A ground-state mean from energy bounds: a compass model in a field on a star with three arms

Each site has a spin ½ with Pauli matrices X, Y, Z, and a string is a product of these. Enclose ⟨O⟩ in any ground state, for
  (a) H = −3Z₁Z₂ − 3Y₁Y₃ − 3X₁X₄ − Y₁ − Y₂ − Y₃ − Y₄
    O = Y₁ + Y₂ + Y₃ + Y₄
  (b) H = −3Y₁Y₂ − 3X₁X₃ − 3Z₁Z₄ − X₁ − X₂ − X₃ − X₄ − Z₁ − Z₂ − Z₃ − Z₄
    O = X₁ + X₂ + X₃ + X₄

Bounds are rounded outwards (lower ones down, upper ones up). Percentages come from the rounded numbers as printed.

(a) For an upper bound, take these blocks side by side (unnormalized, with Z = 1 on ↑):
  −2i|↑↑↑⟩ + 3|↑↑↓⟩ + |↑↓↑⟩ + 2i|↑↓↓⟩ + 2|↓↑↑⟩ + i|↓↑↓⟩ + 3i|↓↓↑⟩ − 2|↓↓↓⟩ on sites 1, 2 and 4, with ⟨Y₁⟩ = 7/9, ⟨Y₂⟩ = ⟨Y₄⟩ = 8/9, ⟨X₁X₄⟩ = ⟨Z₁Z₂⟩ = 4/9
  |↑⟩ + i|↓⟩ on site 3, with ⟨Y₃⟩ = 1
A term's mean is the product of its parts' means in the blocks. This gives ⟨H⟩ = −3·(4/9) − 3·(7/9) − 3·(4/9) − 7/9 − 8/9 − 1 − 8/9 = −77/9 ≤ −8.5555.

If K = H + λO has ⟨K⟩ ≥ L in every state, then in a ground state λ⟨O⟩ is at least L minus the trial energy.

For λ = 1/2, K = −3Z₁Z₂ − 3Y₁Y₃ − 3X₁X₄ − (1/2)Y₁ − (1/2)Y₂ − (1/2)Y₃ − (1/2)Y₄. On any set of mutually anticommuting strings P, Σ⟨P⟩² ≤ 1, because the operator Σ⟨P⟩P has the mean Σ⟨P⟩² and squares to that same number. These inequalities can be added with weights. The weighted sets
  1 × {Z₁Z₂, Y₂}
  1 × {Y₃}
  8 × {Z₁Z₂, Y₁Y₃, X₁X₄}
  1 × {Z₁Z₂, X₁X₄, Y₁}
  1 × {X₁X₄, Y₄}
add up to 10⟨Z₁Z₂⟩² + 8⟨Y₁Y₃⟩² + 10⟨X₁X₄⟩² + ⟨Y₁⟩² + ⟨Y₂⟩² + ⟨Y₃⟩² + ⟨Y₄⟩² ≤ 12. By Cauchy–Schwarz, with each squared coupling divided by its coefficient in that sum,
  ⟨K⟩² ≤ 12·(9/10 + 9/8 + 9/10 + (1/4)/1 + (1/4)/1 + (1/4)/1 + (1/4)/1) = 471/10,
so ⟨O⟩ ≥ (−√(471/10) + 77/9)/(1/2) ≥ 3.385.

For λ = −1/2, K = −3Z₁Z₂ − 3Y₁Y₃ − 3X₁X₄ − (3/2)Y₁ − (3/2)Y₂ − (3/2)Y₃ − (3/2)Y₄. The weighted sets
  3 × {Z₁Z₂, Y₂}
  3 × {Y₃}
  7 × {Z₁Z₂, Y₁Y₃, X₁X₄}
  4 × {Z₁Z₂, X₁X₄, Y₁}
  3 × {X₁X₄, Y₄}
add up to 14⟨Z₁Z₂⟩² + 7⟨Y₁Y₃⟩² + 14⟨X₁X₄⟩² + 4⟨Y₁⟩² + 3⟨Y₂⟩² + 3⟨Y₃⟩² + 3⟨Y₄⟩² ≤ 20. By Cauchy–Schwarz,
  ⟨K⟩² ≤ 20·(9/14 + 9/7 + 9/14 + (9/4)/4 + (9/4)/3 + (9/4)/3 + (9/4)/3) = 3015/28,
so ⟨O⟩ ≤ (√(3015/28) − 77/9)/(1/2) ≤ 3.643.

Hence 3.385 ≤ ⟨O⟩ ≤ 3.643, which is 3.2% of [−4, 4]. Numerically (uncertified) ⟨O⟩ ≈ 3.525.

(b) For an upper bound, take these blocks side by side:
  7|↑↑↑⟩ + |↑↑↓⟩ + 4|↑↓↑⟩ + |↑↓↓⟩ + 4|↓↑↑⟩ + 2|↓↑↓⟩ on sites 1, 2 and 4, with ⟨X₁⟩ = 20/29, ⟨Z₁⟩ = 47/87, ⟨X₂⟩ = 2/3, ⟨Z₂⟩ = 53/87, ⟨X₄⟩ = 38/87, ⟨Z₄⟩ = 25/29, ⟨Y₁Y₂⟩ = 12/29, ⟨Z₁Z₄⟩ = 17/29
  4|↑⟩ + 3|↓⟩ on site 3, with ⟨X₃⟩ = 24/25, ⟨Z₃⟩ = 7/25
This gives ⟨H⟩ = −3·(12/29) − 3·(20/29)·(24/25) − 3·(17/29) − 20/29 − 2/3 − 24/25 − 38/87 − 47/87 − 53/87 − 7/25 − 25/29 ≤ −10.0308.

For λ = 1, K = −3Y₁Y₂ − 3X₁X₃ − 3Z₁Z₄ − Z₁ − Z₂ − Z₃ − Z₄. The weighted sets
  3 × {Y₁Y₂, Z₂}
  4 × {Y₁Y₂, X₁X₃, Z₁}
  3 × {X₁X₃, Z₃}
  3 × {Z₄}
  11 × {Y₁Y₂, X₁X₃, Z₁Z₄}
add up to 18⟨Y₁Y₂⟩² + 18⟨X₁X₃⟩² + 11⟨Z₁Z₄⟩² + 4⟨Z₁⟩² + 3⟨Z₂⟩² + 3⟨Z₃⟩² + 3⟨Z₄⟩² ≤ 24. By Cauchy–Schwarz,
  ⟨K⟩² ≤ 24·(9/18 + 9/18 + 9/11 + 1/4 + 1/3 + 1/3 + 1/3) = 810/11,
so ⟨O⟩ ≥ (−√(810/11) + 10.0308) ≥ 1.449.

For λ = −3/2, K = −3Y₁Y₂ − 3X₁X₃ − 3Z₁Z₄ − (5/2)X₁ − (5/2)X₂ − (5/2)X₃ − (5/2)X₄ − Z₁ − Z₂ − Z₃ − Z₄. The weighted sets
  2 × {Y₁Y₂, X₁, Z₁}
  3 × {Y₁Y₂, X₂, Z₂}
  3 × {X₃, Z₃}
  2 × {X₄, Z₄}
  4 × {Y₁Y₂, X₁X₃, Z₁Z₄}
  1 × {Y₁Y₂, Z₁Z₄, X₁}
  1 × {Z₁Z₄, X₄}
add up to 10⟨Y₁Y₂⟩² + 4⟨X₁X₃⟩² + 6⟨Z₁Z₄⟩² + 3⟨X₁⟩² + 3⟨X₂⟩² + 3⟨X₃⟩² + 3⟨X₄⟩² + 2⟨Z₁⟩² + 3⟨Z₂⟩² + 3⟨Z₃⟩² + 2⟨Z₄⟩² ≤ 16. By Cauchy–Schwarz,
  ⟨K⟩² ≤ 16·(9/10 + 9/4 + 9/6 + (25/4)/3 + (25/4)/3 + (25/4)/3 + (25/4)/3 + 1/2 + 1/3 + 1/3 + 1/2) = 1172/5,
so ⟨O⟩ ≤ (√(1172/5) − 10.0308)/(3/2) ≤ 3.520.

Hence 1.449 ≤ ⟨O⟩ ≤ 3.520, which is 26% of [−4, 4]. Numerically ⟨O⟩ ≈ 2.578.